A lower bound worked in full for HCS, (3e, 3o)

The model geometry is Cs, with these bond lengths in Å: C–S 1.56; C–H 1.10. Angle: H–C–S 133°. H is the Coulomb Hamiltonian of 3 electrons in the 3 natural orbitals of a ²A′ CASSCF/cc-pVTZ solution, with 10 inner orbitals (9 a′, 1 a″) kept full.

Orbitals (Cs labels; main atomic weights):
1 (a″): π(C–S); S 3p 60%, C 2p 39%
2 (a′): in-plane π*(C–S); C 2p 66%, S 3p 17%
3 (a″): π*(C–S); C 2p 59%, S 3p 40%

With E_pq = Σ_σ a†_pσ a_qσ, and leaving out the constant energy of the nuclei and inner orbitals, H = Σ h_pq E_pq + ½ Σ (pq|rs)(E_pq E_rs − δ_qr E_ps). The integrals below, rounded to whole millihartrees (mEh), define this finite model, whose lower bounds say nothing about the continuum. Those not related to them by permutation symmetry are zero.
h₁₁ = −1208, h₂₂ = −1095, h₃₃ = −989, h₁₃ = −71
(11|11) = 421, (22|22) = 500, (33|33) = 443, (11|22) = 359, (11|33) = 414, (22|33) = 400
(12|12) = 13, (13|13) = 121, (23|23) = 23
(11|13) = 1, (12|23) = 12, (13|22) = 86, (13|33) = 35

Enclose its lowest doublet energy E by a trial state and a certificate short enough to check.

Energy bounds are rounded outwards (lower ones down, upper ones up), and floors on eigenvalues and the certificate's constant are rounded down. Gaps come from the printed energies.

The determinant Φ with occupations |210⟩ has E₀ = 2h₁₁ + h₂₂ + (11|11) + 2(11|22) − (12|12) = −2385. These orthogonal functions have its spin:
E₃₁²Φ/2, with coupling to Φ (13|13) = 121, lies −2h₁₁ + 2h₃₃ − (11|11) + (33|33) − 2(11|22) + 2(22|33) + (12|12) − (23|23) = 532 above it
E₃₂E₂₁Φ, with squared norm 2 and coupling to Φ h₁₃ + (11|13) + (12|23) + (13|22) = 28
On Φ and these, H − E₀ has the lower triangle [0; 121, 532; 28, 26, 444]. The coefficients 1, −0.21, −0.05 give E ≤ −2385 − 28.5028/1.0491 ≤ −2412.16. Full CI, which is numerically exact, gives E ≤ −2412.830, so the correlation energy E₀ − E is 27.830 mEh.

On 3 electrons, H is a sum over pairs of K = (h + h′)/2 + v, where h and h′ act on the pair's two electrons and v is their repulsion. A doublet has on average 1.5 singlet and 1.5 triplet pairs. Each costs at least K's lowest eigenvalue for its spin (the D condition). The normalized pair 11 has 2×(−1208)/2 + 421 = −787.0, and 12 has (−1208 − 1095)/2 + 359 ± 13. Here are K's blocks, as rounded lower triangles, each with a floor on its eigenvalues that was proved by exact elimination.
Singlet 11, 13, 22, 33: [−787.0; −48.8, −563.5; 13.0, 17.0, −595.0; 121.0, −0.7, 23.0, −546.0] ≥ −844.6
Singlet 12, 23: [−779.5; 62.5, −619.0] ≥ −801.0
Triplet 12, 23: [−805.5; −38.5, −665.0] ≥ −815.4
Triplet 13: −805.5
So E ≥ −1.5×844.6 − 1.5×815.4 = −2490.0, a gap of 277% of the correlation energy.

Holes give the Q condition. The full shell has the Fock elements F₁₁ = −1208 + 421 + 2×359 − 13 + 2×414 − 121 = 625, F₂₂ = −1095 + 500 + 2×359 − 13 + 2×400 − 23 = 887, F₃₃ = −989 + 443 + 2×414 − 121 + 2×400 − 23 = 938 and F₁₃ = 125, and the energy tr(h + F) = −842. Its 3 holes have −F for h and the same repulsion, and form 1.5 singlet and 1.5 triplet pairs.
Singlet 11, 13, 22, 33: [−204.0; −87.0, −246.5; 13.0, 17.0, −387.0; 121.0, −38.9, 23.0, −495.0] ≥ −541.1
Singlet 12, 23: [−384.0; 35.5, −489.5] ≥ −500.4
Triplet 12, 23: [−410.0; −11.5, −535.5] ≥ −536.6
Triplet 13: −488.5
So E ≥ −842 − 1.5×541.1 − 1.5×536.6 ≥ −2458.6, a gap of 164%.

Subtracting squares first does better. Let γ_pq = ⟨E_pq⟩ and Γ_pq,rs = Σ_στ ⟨a†_pσ a†_qτ a_sτ a_rσ⟩ = Γ_qp,sr = Γ_rs,pq in a real state, so that ⟨H⟩ = Σ h_pq γ_pq + ½ Σ (pr|qs) Γ_pq,rs. ‖B‖² is ⟨B†B⟩ summed over any spin components, P†_pq = a†_p↑a†_q↓ + a†_q↑a†_p↓ (one term if p = q), and σ_pq = a†_p σ a_q with Pauli's matrices.
s₁ = ‖P†₁₃ − 0.49P†₁₁ − 0.11P†₃₃‖² = 2.2522 − 1.2401γ₁₁ − 1.0121γ₃₃ + 1.2γ₁₃ + 0.12005Γ₁₁,₁₁ + Γ₁₃,₁₃ + Γ₁₃,₃₁ + 0.00605Γ₃₃,₃₃ − 0.98Γ₁₁,₁₃ + 0.0539Γ₁₁,₃₃ − 0.22Γ₁₃,₃₃
s₂ = ‖σ₁₃ − 0.22σ₃₁ + 0.16σ₃₃ − 0.09σ₂₂‖² = 0.1452γ₁₁ + 0.0243γ₂₂ + 3.0768γ₃₃ − 0.2112γ₁₃ − 2.0968Γ₁₃,₁₃ − 1.0484Γ₁₃,₃₁ − 0.0243Γ₂₂,₂₂ + 0.0288Γ₂₃,₂₃ + 0.0576Γ₂₃,₃₂ − 0.0768Γ₃₃,₃₃ + 1.32Γ₁₁,₃₃ + 0.2808Γ₁₂,₂₃ + 0.1404Γ₁₂,₃₂ − 0.7488Γ₁₃,₃₃
s₃ = ‖P†₂₂ + 0.08P†₁₁‖² = 1.0064 − 0.0064γ₁₁ − γ₂₂ + 0.0032Γ₁₁,₁₁ + 0.5Γ₂₂,₂₂ + 0.08Γ₁₁,₂₂
s₄ = ‖P†₁₁ + 0.51P†₁₃ + 0.23P†₃₃‖² = 1.5731 − 1.2601γ₁₁ − 0.313γ₃₃ − 1.2546γ₁₃ + 0.5Γ₁₁,₁₁ + 0.2601Γ₁₃,₁₃ + 0.2601Γ₁₃,₃₁ + 0.02645Γ₃₃,₃₃ + 1.02Γ₁₁,₁₃ + 0.23Γ₁₁,₃₃ + 0.2346Γ₁₃,₃₃

In ⟨H⟩ − 169.1s₁ − 80.5s₂ − 96.4s₃ − 7s₄, these coefficients change:
constant: −2.2522×169.1 − 1.0064×96.4 − 1.5731×7 ≥ −488.88
γ₁₁: −1208 + 1.2401×169.1 − 0.1452×80.5 + 0.0064×96.4 + 1.2601×7 ≈ −1000.55
γ₂₂: −1095 − 0.0243×80.5 + 96.4 ≈ −1000.56
γ₃₃: −989 + 1.0121×169.1 − 3.0768×80.5 + 0.313×7 ≈ −1063.35
γ₁₃: −142 − 1.2×169.1 + 0.2112×80.5 + 1.2546×7 ≈ −319.14
Γ₁₁,₁₁: 210.5 − 0.12005×169.1 − 0.0032×96.4 − 0.5×7 ≈ 186.39
Γ₁₃,₁₃: 414 − 169.1 + 2.0968×80.5 − 0.2601×7 ≈ 411.87
Γ₁₃,₃₁: 121 − 169.1 + 1.0484×80.5 − 0.2601×7 ≈ 34.48
Γ₂₂,₂₂: 250 + 0.0243×80.5 − 0.5×96.4 ≈ 203.76
Γ₂₃,₂₃: 400 − 0.0288×80.5 ≈ 397.68
Γ₂₃,₃₂: 23 − 0.0576×80.5 ≈ 18.36
Γ₃₃,₃₃: 221.5 − 0.00605×169.1 + 0.0768×80.5 − 0.02645×7 ≈ 226.47
Γ₁₁,₁₃: 2 + 0.98×169.1 − 1.02×7 ≈ 160.58
Γ₁₁,₂₂: 13 − 0.08×96.4 ≈ 5.29
Γ₁₁,₃₃: 121 − 0.0539×169.1 − 1.32×80.5 − 0.23×7 ≈ 4.02
Γ₁₂,₂₃: 24 − 0.2808×80.5 ≈ 1.4
Γ₁₂,₃₂: 172 − 0.1404×80.5 ≈ 160.7
Γ₁₃,₃₃: 70 + 0.22×169.1 + 0.7488×80.5 − 0.2346×7 ≈ 165.84
Sharing each, unrounded, among its equal moments gives new integrals, and a new K.
Singlet 11, 13, 22, 33: [−627.77; 0.71, −585.60; 5.29, 16.97, −593.04; 4.02, 4.43, 23.00, −610.40] ≥ −628.69
Singlet 12, 23: [−628.55; 1.26, −615.91] ≥ −628.68
Triplet 12, 23: [−654.55; 0.13, −652.63] ≥ −654.57
Triplet 13: at least −654.56
So E ≥ −488.88 − 1.5×628.69 − 1.5×654.57 = −2413.77, a gap of 3.4%, and with the short trial state −2413.77 ≤ E ≤ −2412.16.

What each square buys, with the weights optimized afresh each time:
square | E ≥ with those up to it | E ≥ with all but it
s₁ | −2434.0 | −2486.3
s₂ | −2433.6 | −2433.1
s₃ | −2415.2 | −2433.6
s₄ | −2413.8 | −2415.2

A semidefinite program over all squares of aa, a†a† and a†a (DQG) certifies −2413.408 (a gap of 2.1%, in 0.02 s). Adding T1 and T2′, the sums of two squares of cubic operators whose three-electron terms cancel, gives −2412.831 (exact but for rounding).